Ground state of 5 particles with the Yukawa repulsion exp(−2r)/r in a 3D harmonic trap

5 identical classical particles move in 3 dimensions, each with the energy U = ρ²/2 at distance ρ from the centre. Each of the 10 pairs adds v = exp(−2r)/r, with r the straight-line distance. Enclose the lowest energy E₀ over all configurations.

Bounds are rounded outwards (lower ones down, upper ones up). Gaps come from the printed bounds.

The tangent in r² at r = 1.18 gives v ≥ 0.21444 − 0.096545r² (rounded outwards). As Σ_pairs r² ≤ 5 Σρ², each particle is left with U − 0.482725ρ² ≥ 0, and E₀ ≥ 2.144.

The best of 600 numerical descents (point group D3h), with its particles grouped by ρ, and with distances and energies from the unrounded positions:
particles | ρ | nearest r | ΣU | Σv within
5 | 0.74 to 0.78 | 1.071 | 1.4181 | 0.8700
The total, verified and rounded up, gives E₀ ≤ 2.289.

Let K(x, x′) = Σ_m K_m(ρ, ρ′) P_m(cos γ), with Legendre polynomials of the angle γ at the centre. If each K_m is a positive semidefinite form in a few functions of ρ, then Σ_ij K, with i = j included, is a sum of squares. Subtracting it and sharing the one-body terms among the pairs gives E₀ ≥ 10 min [v − 2K(x, x′) + W(x) + W(x′)] with W = [U − K(x, x)]/4. With functions adapted to the trial configuration above, a semidefinite program picks K at sampled positions, and the minimum is then bounded rigorously on small cells, and far out by the growth of U. Its dual, the relaxed optimum, is a pair distribution that no configuration need have. The table gives its (uncertified) particle count and mean ρ. Gaps are relative to 5a|v′(a)| = 1.73, with a = 1.07 the median nearest distance.
functions for m = 0, 1, … | relaxed optimum | lower bound | gap | seconds
2 1 | 5 at 0.74 | 2.191 | 5.7% | 6.5
3 2 1 | 5 at 0.75 | 2.264 | 1.4% | 5.0
4 2 2 1 | 5 at 0.75 | 2.264 | 1.4% | 4.4
4 3 2 1 1 1 | 5 at 0.75 | 2.266 | 1.3% | 5.4
5 3 3 2 2 1 1 0 1 | 5 at 0.75 | 2.266 | 1.3% | 5.5

A harmonic costs nothing on a thin shell where its own sum vanishes. On the trial's largest row, the unrounded angles give Σ_ij P_m(cos γ) = 0, 0.25, 5.62, 9.77, 2.46, 5.19, 1.66, 9.84 for m = 1 to 8. Of the best kernel's gap of 0.023 (with shares from unrounded values), 41% is the trial's Σ_ij K, led by m = 2 (28%) and m = 5 (13%). Passing from sampled positions to whole cells loses 1%, and the rest is pairs above the minimum.

In all, 2.266 ≤ E₀ ≤ 2.289, a gap of 1.3% against the tangent's 8.4%.